Ground state of 12 particles with the Yukawa repulsion exp(−2r)/r on a sphere under gravity

12 identical classical particles lie on the sphere ρ² + z² = 1, each with the energy U = (1 + z) (ρ is the distance from the z axis). Each of the 66 pairs adds v = exp(−2r)/r, with r the straight-line distance. Enclose the lowest energy E₀ over all configurations.

Bounds are rounded outwards (lower ones down, upper ones up). Gaps come from the printed bounds.

The tangent in r² at r = 1.48 gives v ≥ 0.10433 − 0.03165r² (rounded outwards). All points lie in a ball of squared radius 1, so Σ_pairs r² ≤ 144, while U ≥ 0, and E₀ ≥ 2.3.

The best of 600 numerical descents (point group Cs), with its particles grouped by place on the meridian, and with distances and energies from the unrounded positions:
particles | ρ | z | azimuths φ (°) | nearest r | ΣU | Σv within
6 | 1 | −0.05 to 0.09 | 0 67 126 180 234 293 | 0.82 to 0.91 | 6.06821 | 0.98043
5 | 0.66 to 0.77 | −0.75 to −0.63 | 33 103 180 257 327 | 0.77 to 0.79 | 1.54139 | 1.32668
1 | 0.082 | −0.997 | 0 | 0.766 | 0.00334 | 0
Pairs between rows add 2.50041 (1 with 2), 0.24341 (1 with 3), 1.34275 (2 with 3). The total, verified and rounded up, gives E₀ ≤ 14.0067.

Let K(x, x′) = Σ_m K_m(s, s′) cos m(φ − φ′), s being the place on the meridian. If each K_m is a positive semidefinite form in a few functions of s, then Σ_ij K, with i = j included, is a sum of squares. Subtracting it and sharing the one-body terms among the pairs gives E₀ ≥ 66 min [v − 2K(x, x′) + W(x) + W(x′)] with W = [U − K(x, x)]/11. With functions adapted to the trial configuration above, a semidefinite program picks K at sampled positions, and the minimum is then bounded rigorously on small cells that cover all positions. Its dual, the relaxed optimum, is a pair distribution that no configuration need have. The table gives its (uncertified) particle count and mean z in zones cut midway between the rows above. Gaps are relative to 12a|v′(a)| = 7.78, with a = 0.805 the median nearest distance.
functions for m = 0, 1, … | relaxed optimum | lower bound | gap | seconds
4 1 1 | 2.96 at 0.11, 8.97 at −0.75, 0.07 at −0.96 | 10.17 | 49% | 6.7
5 2 2 1 | 6.15 at −0.08, 4.87 at −0.8, 0.98 at −0.96 | 12.40 | 21% | 6.6
7 4 3 3 1 1 | 5.56 at −0.02, 5.69 at −0.67, 0.75 at −0.95 | 13.717 | 3.7% | 7.1
9 7 5 4 4 3 2 1 | 5.67 at 0.04, 5.34 at −0.67, 0.99 at −1 | 13.9544 | 0.67% | 8.5
12 10 9 7 6 5 5 4 3 2 1 | 5.68 at 0.04, 5.32 at −0.67, 1 at −1 | 13.9614 | 0.58% | 15

A harmonic costs nothing on a thin ring where its own sum vanishes. On the trial's largest row, the unrounded angles give Σ_ij cos m(φ − φ′) = 0.16, 5×10⁻⁷, 0.001, 0.1, 3.42, 25.71, 6.69, 0.44, 0.06, 1.72 for m = 1 to 10. Of the best kernel's gap of 0.0453 (with shares from unrounded values), 39% is the trial's Σ_ij K, led by m = 0 (12%), m = 5 (9%), m = 1 (9%) and m = 6 (5%). Passing from sampled positions to whole cells loses 12%, and the rest is pairs above the minimum.

The number n of particles with z > cos(5π/8) ≈ −0.383 is 6 in the trial and 5.68 in the best kernel's relaxed optimum. Once n is fixed, pairs with two, one or no particles there can have separate minima. For n = 6 a new kernel gives 15 × 0.2125635 + 36 × 0.2122672 + 15 × 0.2088193 ≥ 13.9623. One more kernel is made for n = 0 to 5 together and one for n = 7 to 12 together (61 s in all), and each n takes the best bound from any kernel, the earlier ones included:
n | E, at least
0 to 3 | 14.0224
4 | 14.0032
5 | 13.9786
6 | 13.9623
7 | 13.9836
8 | 14.0076
9 to 12 | 14.0273
Bounds above 14.0067 rule out all but n = 4 to 7 for a ground state. In all, 13.9623 ≤ E₀ ≤ 14.0067, a gap of 0.57% against the tangent's 150%.